Proving the ground-state spin of a seven-site cluster with 10 bonds as a hopping varies

The seven sites have one orbital each, and the 10 bonds are 1–2–3–4–5–6, 1–4, 1–5, 1–7, 2–7 and 3–7. The Hamiltonian is H = −t Σ hᵢⱼ + U Σ nᵢ↑nᵢ↓, where hᵢⱼ = Σσ (c†ᵢσ cⱼσ + h.c.) hops along a bond. Here t = 1 and U = 12, so energies are in units of t.

Let H(λ) be this Hamiltonian with the hopping on 3–4 multiplied by λ. E(S) is the finite model's lowest energy with eight electrons and total spin S. Which spin is lowest at each point of 0.2 ≤ λ ≤ 1?

Lower bounds are rounded down, intervals where the spin is proved are rounded inwards, and those that contain a crossing outwards. Percentages come from the printed intervals.

Values on a grid prove nothing in between, but each E is a minimum of functions linear in λ, and so is concave. It therefore lies above the chord through any two lower bounds, between their points, and below the straight line ⟨H(λ)⟩ of any one trial state, whose slope is that state's hopping energy on the scaled bonds per unit λ. The lower bounds below come from verified Cholesky factorizations (the numbers of multiplets are 490 for S = 0 and 588 for S = 1; 1.0 s in all), and the lines from the lowest state at each point, rounded upwards.

λ | E(0) ≥ | line above E(0) | E(1) ≥ | line above E(1) | other spins ≥
0.2 | 8.3011 | 8.2798 + 0.1073λ | 8.3327 | 8.3303 + 0.0123λ | 8.5582
0.5 | 8.3223 | 8.3075 + 0.0299λ | 8.3231 | 8.3652 − 0.0838λ | 8.5317
0.6 | 8.3236 | 8.3275 − 0.0064λ | 8.3122 | 8.397 − 0.1412λ | 8.5180
0.75 | 8.3161 | 8.4003 − 0.112λ | 8.2774 | 8.5505 − 0.3641λ | 8.4927
1 | 8.2087 | 8.9285 − 0.7197λ | 8.1338 | 8.8402 − 0.7063λ | 8.4377

The lines above E(0) from λ = 0.2 and 0.5 meet at λ ≈ 0.358, at a height of 8.3182. The nearest rival chord, under E(1), is at 8.3276 there and clears both ends too, so S = 0 on that whole interval. Between λ = 0.6 and 0.5, the chord under E(0) minus the line 8.397 − 0.1412λ above E(1) goes from 0.01132 to −0.0041, which gives S = 1 from 0.6 down to 0.527. The points were chosen one at a time, each near the middle of a long stretch that was still open. Using every interval's chords and the lines from its two ends, they decide this much:

point added | proved | share of the range left open
0.2 and 1 | S = 0 on (0.2, 0.288); S = 1 on (0.874, 1) | 73%
0.5 | S = 0 on (0.2, 0.501); S = 1 on (0.844, 1) | 43%
0.6 | S = 0 on (0.2, 0.504); S = 1 on (0.511, 0.677) and (0.822, 1) | 19%
0.75 | S = 0 on (0.2, 0.5046); S = 1 on (0.5104, 1) | 0.73%

The singlet and the triplet cross somewhere in 0.5046 ≤ λ ≤ 0.5104. At λ = 0.5 their lines' slopes are 0.0299 and −0.0838, so raising λ favours the triplet.